Casimir bounds for a Heisenberg magnet in a field on the infinite kagome lattice

Site i has spin sᵢ and spin vector Sᵢ (ħ = 1), for which its name also stands. Letters name the sites of a cell, subscripts give the cell's coordinates, and H is the sum of h over all translations. Enclose the ground-state energy per cell, e₀, for
  (a) h = 3a₀₀·b₀₀ + 3a₀₀·c₀₀ + 3b₀₀·c₀₀ + a₁₀·b₀₀ + a₀₁·c₀₀ + b₀₁·c₁₀ − 8(a₀₀ᶻ + b₀₀ᶻ + c₀₀ᶻ), with all spins 3/2
  (b) h = 5a₀₀·b₀₀ + 5a₀₀·c₀₀ + 5b₀₀·c₀₀ + 3a₁₀·b₀₀ + 3a₀₁·c₀₀ + 3b₀₁·c₁₀ − 19(a₀₀ᶻ + b₀₀ᶻ + c₀₀ᶻ), with all spins 5/2

Bounds are rounded outwards (lower ones down, upper ones up). Percentages come from the rounded numbers as printed.

(a) Giving each term its own lowest eigenvalue, e₀ ≥ −81. Larger blocks can do better, and the addition of angular momenta solves some of them. Translates of a term count as the same term.

Two groups of sites whose spins add up to p and q have, at total spin S, a scalar product of at least [S(S+1) − p(p+1) − q(q+1)]/2. When a block's field μ equals one of its allowed values of S, S(S+1)/2 − μS is least there. Allowing single bonds to take shares of the field, write h as the sum of the left sides in
  a₀₁·c₀₀ − (c₀₀ + a₀₁)ᶻ ≥ (2 − 2·(15/4))/2 − 1 = −15/4
  a₁₀·b₀₀ − (b₀₀ + a₁₀)ᶻ ≥ −15/4
  3[a₀₀·b₀₀ − (a₀₀ + b₀₀)ᶻ] ≥ 3[(2 − 2·(15/4))/2 − 1] = −45/4
  3[a₀₀·c₀₀ − (a₀₀ + c₀₀)ᶻ] ≥ −45/4
  b₀₁·c₁₀ − (c₁₀ + b₀₁)ᶻ ≥ −15/4
  3[b₀₀·c₀₀ − (b₀₀ + c₀₀)ᶻ] ≥ −45/4
The shared terms add up: −1 − 1 − 3 − 3 = −8 for a₀₀ᶻ; −1 − 3 − 1 − 3 = −8 for c₀₀ᶻ, b₀₀ᶻ. So e₀ ≥ −45.

If the spins of two groups of sites add up to p ≥ q, the scalar product of their spin vectors is at least −q(p + 1). Allowing stars (a site with some of its neighbours), write h as the sum of the left sides in
  2[a₀₀·b₀₀ − 2(a₀₀ + b₀₀)ᶻ] ≥ 2[(6 − 2·(15/4))/2 − 4] = −19/2
  2[a₀₀·c₀₀ − 2(a₀₀ + c₀₀)ᶻ] ≥ −19/2
  2[b₀₀·c₀₀ − 2(b₀₀ + c₀₀)ᶻ] ≥ −19/2
  (1/2)a₁₁·(c₁₀ + b₀₁ + b₁₁ + c₁₁) ≥ −(1/2)·(3/2)·7 = −21/4
  (1/2)b₀₁·(c₁₀ + a₀₁ + c₀₁ + a₁₁) ≥ −21/4
  (1/2)c₁₀·(a₁₀ + b₁₀ + b₀₁ + a₁₁) ≥ −21/4
Here 2 + 1/2 + 1/2 = 3 for a₀₀·b₀₀, a₀₀·c₀₀, b₀₀·c₀₀; −2·2 − 2·2 = −8 for a₀₀ᶻ, b₀₀ᶻ, c₀₀ᶻ; 1/2 + 1/2 = 1 for a₀₁·c₀₀, a₁₀·b₀₀, b₀₁·c₁₀. So e₀ ≥ −177/4 = −44.25.

Over all pairs of a group with total spin S, Σ Sᵢ·Sⱼ = [S(S+1) − Σ sᵢ(sᵢ+1)]/2. Allowing fully connected groups, write h as the sum of the left sides in
  2[a₀₀·b₀₀ + a₀₀·c₀₀ + b₀₀·c₀₀ − (3/2)(a₀₀ + b₀₀ + c₀₀)ᶻ] ≥ 2[(15/4 − 3·(15/4))/2 − 9/4] = −12
  a₀₀·b₀₀ + a₀₀·c₀₀ + b₀₀·c₀₀ − (5/2)(a₀₀ + b₀₀ + c₀₀)ᶻ ≥ (35/4 − 3·(15/4))/2 − 25/4 = −15/2
  c₁₀·b₀₁ + c₁₀·a₁₁ + b₀₁·a₁₁ − (5/2)(c₁₀ + b₀₁ + a₁₁)ᶻ ≥ −15/2
Here 2 + 1 = 3 for a₀₀·b₀₀, a₀₀·c₀₀, b₀₀·c₀₀; −2·(3/2) − 1·(5/2) − 1·(5/2) = −8 for a₀₀ᶻ, b₀₀ᶻ, c₀₀ᶻ. So e₀ ≥ −27.

For an upper bound, take the state, repeated in every cell, with
  c₀₀ and a₀₀ + b₀₀ (spin 3) coupled to spin 3/2 up, with scalar product −6 and ⟨a₀₀ᶻ⟩ = ⟨b₀₀ᶻ⟩ = 6/5, ⟨c₀₀ᶻ⟩ = −9/10
In a group of sites at its largest spin p, Sᵢ acts as sᵢ/p times the group's spin, and an inner bond gives sᵢsⱼ. The moments follow from a rule: if spins p and q are coupled to total spin S with Sᶻ = S, the first has the mean z component [S(S+1) + p(p+1) − q(q+1)]/(2S + 2). A bond between separate factors of the state gives ⟨Sᵢᶻ⟩⟨Sⱼᶻ⟩. This gives ⟨h⟩ = 3·(9/4) + 3·(−3) + 3·(−3) + (6/5)·(6/5) + (−9/10)·(6/5) + (−9/10)·(6/5) − 8·(3/2) = −23.97.

Hence −27 ≤ e₀ ≤ −23.97, a gap of 13% of the trial energy's depth below the spectrum's mean (at 0).

(b) Term by term, e₀ ≥ −705/2.

Allowing single bonds to take shares of the field, write h as the sum of the left sides in
  3[a₀₁·c₀₀ − (c₀₀ + a₀₁)ᶻ] ≥ 3[(2 − 2·(35/4))/2 − 1] = −105/4
  (3/2)[a₁₀·b₀₀ − (b₀₀ + a₁₀)ᶻ] ≥ (3/2)[(2 − 2·(35/4))/2 − 1] = −105/8
  (3/2)[a₁₀·b₀₀ − 2(b₀₀ + a₁₀)ᶻ] ≥ (3/2)[(6 − 2·(35/4))/2 − 4] = −117/8
  5[a₀₀·b₀₀ − (a₀₀ + b₀₀)ᶻ] ≥ 5[(2 − 2·(35/4))/2 − 1] = −175/4
  (7/2)[a₀₀·c₀₀ − (a₀₀ + c₀₀)ᶻ] ≥ (7/2)[(2 − 2·(35/4))/2 − 1] = −245/8
  (3/2)[a₀₀·c₀₀ − 2(a₀₀ + c₀₀)ᶻ] ≥ −117/8
  3[b₀₁·c₁₀ − (c₁₀ + b₀₁)ᶻ] ≥ −105/4
  (7/2)[b₀₀·c₀₀ − (b₀₀ + c₀₀)ᶻ] ≥ −245/8
  (3/2)[b₀₀·c₀₀ − 2(b₀₀ + c₀₀)ᶻ] ≥ −117/8
Here −3 − 3/2 − (3/2)·2 − 5 − 7/2 − (3/2)·2 = −19 for a₀₀ᶻ; −3 − 7/2 − (3/2)·2 − 3 − 7/2 − (3/2)·2 = −19 for c₀₀ᶻ; 3/2 + 3/2 = 3 for a₁₀·b₀₀; −3/2 − (3/2)·2 − 5 − 3 − 7/2 − (3/2)·2 = −19 for b₀₀ᶻ; 7/2 + 3/2 = 5 for a₀₀·c₀₀, b₀₀·c₀₀. So e₀ ≥ −429/2 = −214.5.

Allowing stars, write h as the sum of the left sides in
  (11/8)[a₀₁·c₀₀ − 2(c₀₀ + a₀₁)ᶻ] ≥ (11/8)[(6 − 2·(35/4))/2 − 4] = −429/32
  (11/8)[a₁₀·b₀₀ − 2(b₀₀ + a₁₀)ᶻ] ≥ −429/32
  (27/8)[a₀₀·b₀₀ − 2(a₀₀ + b₀₀)ᶻ] ≥ (27/8)[(6 − 2·(35/4))/2 − 4] = −1053/32
  (27/8)[a₀₀·c₀₀ − 2(a₀₀ + c₀₀)ᶻ] ≥ −1053/32
  (11/8)[b₀₁·c₁₀ − 2(c₁₀ + b₀₁)ᶻ] ≥ −429/32
  (27/8)[b₀₀·c₀₀ − 2(b₀₀ + c₀₀)ᶻ] ≥ −1053/32
  (13/16)a₁₁·(c₁₀ + b₀₁ + b₁₁ + c₁₁) ≥ −(13/16)·(5/2)·11 = −715/32
  (13/16)b₀₁·(c₁₀ + a₀₁ + c₀₁ + a₁₁) ≥ −715/32
  (13/16)c₁₀·(a₁₀ + b₁₀ + b₀₁ + a₁₁) ≥ −715/32
Here 11/8 + 13/16 + 13/16 = 3 for a₀₁·c₀₀, a₁₀·b₀₀, b₀₁·c₁₀; −(11/8)·2 − (11/8)·2 − (27/8)·2 − (27/8)·2 = −19 for a₀₀ᶻ; −(11/8)·2 − (27/8)·2 − (11/8)·2 − (27/8)·2 = −19 for c₀₀ᶻ, b₀₀ᶻ; 27/8 + 13/16 + 13/16 = 5 for a₀₀·b₀₀, a₀₀·c₀₀, b₀₀·c₀₀. So e₀ ≥ −6591/32 ≥ −205.9688.

Allowing fully connected groups, write h as the sum of the left sides in
  5[a₀₀·b₀₀ + a₀₀·c₀₀ + b₀₀·c₀₀ − (5/2)(a₀₀ + b₀₀ + c₀₀)ᶻ] ≥ 5[(35/4 − 3·(35/4))/2 − 25/4] = −75
  c₁₀·b₀₁ + c₁₀·a₁₁ + b₀₁·a₁₁ − (3/2)(c₁₀ + b₀₁ + a₁₁)ᶻ ≥ (15/4 − 3·(35/4))/2 − 9/4 = −27/2
  2[c₁₀·b₀₁ + c₁₀·a₁₁ + b₀₁·a₁₁ − (5/2)(c₁₀ + b₀₁ + a₁₁)ᶻ] ≥ 2[(35/4 − 3·(35/4))/2 − 25/4] = −30
Here −5·(5/2) − 1·(3/2) − 2·(5/2) = −19 for a₀₀ᶻ, b₀₀ᶻ, c₀₀ᶻ; 1 + 2 = 3 for b₀₁·c₁₀, a₀₁·c₀₀, a₁₀·b₀₀. So e₀ ≥ −237/2 = −118.5.

For an upper bound, take the state, repeated under the translations (x, y) with y even, with
  b₀₁ and c₁₀ + a₀₁ + c₀₁ (spin 15/2) coupled to spin 5 up, with scalar product −85/4 and ⟨c₁₀ᶻ⟩ = ⟨a₀₁ᶻ⟩ = ⟨c₀₁ᶻ⟩ = 85/36, ⟨b₀₁ᶻ⟩ = −25/12
  a₀₀ᶻ = −5/2, b₀₀ᶻ = 5/2
Two cells give e₀ ≤ [5·(−5/2)·(5/2) + 5·(−5/2)·(85/36) + 5·(5/2)·(85/36) + 3·(5/2)·(−5/2) + 3·(85/36)·(85/36) + 3·(−85/12) + 5·(−85/12) + 5·(25/4) + 5·(−85/12) + 3·(−25/12)·(85/36) + 3·(85/36)·(−5/2) + 3·(85/36)·(5/2) − 19·5]/2 ≤ −101.9328.

Hence −118.5 ≤ e₀ ≤ −101.9328, a gap of 16% of the trial energy's depth below the spectrum's mean (at 0).